Weighted clusters for the spin-1/2 XY model on the bilayer honeycomb lattice, J = (1, 1), Δ = 0

Spins 1/2 sit on the infinite bilayer honeycomb lattice. Its 2D cell has four sites (A1 to A4), and A2(−1,0) is A2 shifted by (−1,0) cells. Each cell's eight bonds form two symmetry classes:
class 1, J₁ = 1: A1–A2, A1–A2(−1,0), A1–A2(0,−1), A3–A4, A3–A4(1,0), A3–A4(0,1) (in a layer, making separate nets)
class 2, J₂ = 1: A1–A4, A2–A3 (rungs, making dimers)
H = Σ J (SˣᵢSˣⱼ + SʸᵢSʸⱼ + Δ SᶻᵢSᶻⱼ) counts each bond once, with Δ = 0 and ħ = 1. Bound the ground-state energy per site, e.

Bounds are rounded outwards (lower ones down, upper ones up). Unless stated otherwise, gaps and percentages come from the printed numbers.

Let t₁, t₂ be the means of ⟨SˣSˣ + SʸSʸ⟩ over each class and z₁, z₂ those of ⟨SᶻSᶻ⟩ over each class. Then e = 1.5 t₁ + 0.5 t₂. One bond splits by its total Sᶻ, with levels −0.5, 0.5, 0. Term by term, e ≥ −2 × 0.5 = −1.0000.

Any state bounds e from above. These repeat a unit along the given cell vectors, perhaps with commuting or disjoint gates on top, so that interval arithmetic can evaluate them on the infinite lattice.
optimized unit | repeated by | e ≤
four unentangled spins | (1,0) (0,1) | −0.5 + 10⁻⁶
four spins with 8 commuting gates exp(−iθSᶻSᶻ), one a bond, in local axes | (1,0) (0,1) | −0.5395
one 16-site cluster | (2,0) (0,2) | −0.5339
one 12-site cluster joined by three 4-site gates | (1,1) (1,−2) | −0.5448

For Anderson's cluster bound, spread one cell's total couplings, 6 for t₁, 2 for t₂, 0 for z₁ and 0 for z₂, over the matching terms in a cluster, to make an operator W. Averaged over its symmetry copies, ⟨W⟩ = 4e in the ground state, so e ≥ λ/4 for its lowest eigenvalue λ. The weights can be tuned, and other terms added with weights that cancel over equivalent places, since neither changes that average. These are six of 38 clusters tried with tuned weights, each the best trade-off of bound and simplicity in its size range, except V, picked as a weaker contrast:
I, A1 with its four neighbours: A1, A4, A2, A2(−1,0), A2(0,−1)
II, A1 with its four neighbours and two further sites: A1, A2, A4, A2(−1,0), A2(0,−1), A3(−1,0), A3(0,−1)
III, a class-1 bond with its six neighbours: A1, A2, A3, A4, A1(1,0), A1(0,1), A2(−1,0), A2(0,−1)
IV, a square with its eight neighbours: A1, A2, A3, A4, A1(1,0), A1(0,1), A2(−1,0), A2(0,−1), A3(−1,0), A3(0,−1), A4(1,0), A4(0,1)
V, a class-1 hexagon with six of its twelve neighbours: A1, A2, A1(1,0), A2(1,−1), A1(1,−1), A2(0,−1), A3, A4, A3(0,−1), A4(1,0), A3(1,−1), A4(1,−1)
VI, A1 with its four neighbours and nine further sites: A1, A4, A2, A2(−1,0), A2(0,−1), A3, A3(−1,0), A3(0,−1), A1(1,0), A1(−1,0), A1(0,1), A1(0,−1), A1(1,−1), A1(−1,1)

The table has certified lower bounds on e, with the number of free weights in brackets. The gap is from a row's best bound to the best trial state's energy, relative to that energy's magnitude, 0.5448.
cluster | sites | bonds by class | equal weights | tuned weights | added pair terms | added four-site terms | gap | seconds
I | 5 | 3+1 | −0.6124 | none free | none free | none free | 12% | <0.1
II | 7 | 5+3 | −0.6147 | −0.5972 (6) | −0.5914 (16) | −0.5912 (120) | 8.5% | 0.7
III | 8 | 6+2 | −0.6077 | −0.5868 (4) | −0.5864 (8) | −0.5864 (27) | 7.6% | 1
IV | 12 | 10+6 | −0.5950 | −0.5715 (4) | −0.5700 (10) | not run | 4.6% | 3
V | 12 | 12+6 | −0.5930 | none free | none free | none free | 8.8% | 0.6
VI | 14 | 12+4 | −0.5837 | −0.5685 (6) | −0.5645 (20) | not run | 3.6% | 12
On VI, tuned weights close 39% of the gap from −0.5837 and added pair terms 10%. The 8 sites of III beat the 12 of V by 0.0066.

Number the sites of IV from 1 to 12. Each row's terms share its weight evenly.
for | terms | equal weight | mean in a ground state of that W | tuned weight
t₁ | 1–2, 3–4 | 1.2 | −0.240 | 3
t₁ | 1–7, 1–8, 2–5, 2–6, 3–11, 3–12, 4–9, 4–10 | 4.8 | −0.314 | 3
t₂ | 1–4, 2–3 | 2/3 | −0.238 | 2.5
t₂ | 5–11, 6–12, 7–9, 8–10 | 4/3 | −0.321 | −0.5
z₁ | 1–2, 3–4 | 0 | −0.037 | −1.4
z₁ | 1–7, 1–8, 2–5, 2–6, 3–11, 3–12, 4–9, 4–10 | 0 | −0.080 | 1.4
z₂ | 1–4, 2–3 | 0 | −0.025 | −0.7
z₂ | 5–11, 6–12, 7–9, 8–10 | 0 | −0.087 | 0.7
Equal weights let t₁ be −0.314 on 1–7 but −0.240 on the equivalent 1–2. Tuning gives these two terms the weights 0.38 and 1.5, and both means become −0.287 in a mixture of the tuned W's lowest states. For total Sᶻ = 0, 1, 2, 3, 4, W's lowest levels are −2.2862, −2.2600, −2.1783, −2.0223, −1.7384, and no other sector goes below the least of them. With these rounded weights, interval Cholesky factorization proves W ≥ −2.2863, so e ≥ −0.5716. The table's −0.5715 comes from a separate certificate, with the weights tuned to seven decimals.

That optimum still tells apart operators that the lattice makes equivalent. Added terms equalize the sets (a) and (b) in turn, each the best of up to four tried, using two of the six further free weights.
set | added terms | mean just before its turn | weight
(a) | SˣSˣ + SʸSʸ on 1–5, 1–6, 2–7, 2–8, 3–9, 3–10, 4–11, 4–12 | 0.249 | −0.4
(a) | SˣSˣ + SʸSʸ on 5–6, 7–8, 9–10, 11–12 | 0.270 | 0.4
(b) | SˣSˣ + SʸSʸ on 1–11, 1–12, 2–9, 2–10, 3–7, 3–8, 4–5, 4–6 | −0.237 | 0.2
(b) | SˣSˣ + SʸSʸ on 5–12, 6–11, 7–10, 8–9 | −0.271 | −0.2
The eight earlier weights are now 2, 4, 2.5, −0.5, 0, 0, −0.7, 0.7. With this rounding, W ≥ −2.2800, so e ≥ −0.5700, a gain of 0.0016. With unrounded weights, the two steps bring 41% and 59% of the gain.

The best lower bound is the table's entry for VI with added pair terms, whose certificate isn't printed. So −0.5645 ≤ e ≤ −0.5448, which is 0.0448 to 0.0645 below the unentangled state's −0.5. Quantum Monte Carlo on 896 sites at temperature 1/40 gives an uncertified −0.5479 ± 0.0002, 84% of the way from the lower bound to the upper.
uncertified mean | optimum of cluster VI | best trial state | difference × coefficient in e
t₁ | −0.2812 | −0.2697 | 0.0173
t₂ | −0.2852 | −0.2807 | 0.0023
z₁ | −0.0457 | −0.0399 | 0.0000
z₂ | −0.0473 | −0.0423 | 0.0000
The last column adds up to 0.0196, which differs from cluster VI's gap of 0.0197 owing to rounding.

Retuning cluster IV, without added terms, at other values of Δ gives these bounds, beside its uncertified means:
Δ | e ≥ | t₁ | t₂ | z₁ | z₂
−0.6 | −0.5225 | −0.28 | −0.28 | −0.03 | −0.03
−0.4 | −0.5368 | −0.28 | −0.28 | −0.04 | −0.04
−0.2 | −0.5531 | −0.29 | −0.28 | −0.04 | −0.04
0.2 | −0.5927 | −0.29 | −0.28 | −0.06 | −0.06
0.4 | −0.6171 | −0.28 | −0.28 | −0.07 | −0.06
0.8 | −0.6806 | −0.27 | −0.26 | −0.10 | −0.09
Used as a trial state at another Δ, the original ground state has energy e + (1.5 z₁ + 0.5 z₂)(Δ), which can't be below that row's bound. Since e ≤ −0.5448, Δ = 0.8 gives 1.5 z₁ + 0.5 z₂ ≥ (−0.6806 + 0.5448)/0.8 ≥ −0.170 and Δ = −0.6 gives 1.5 z₁ + 0.5 z₂ ≤ (−0.5225 + 0.5448)/(−0.6) ≤ −0.037.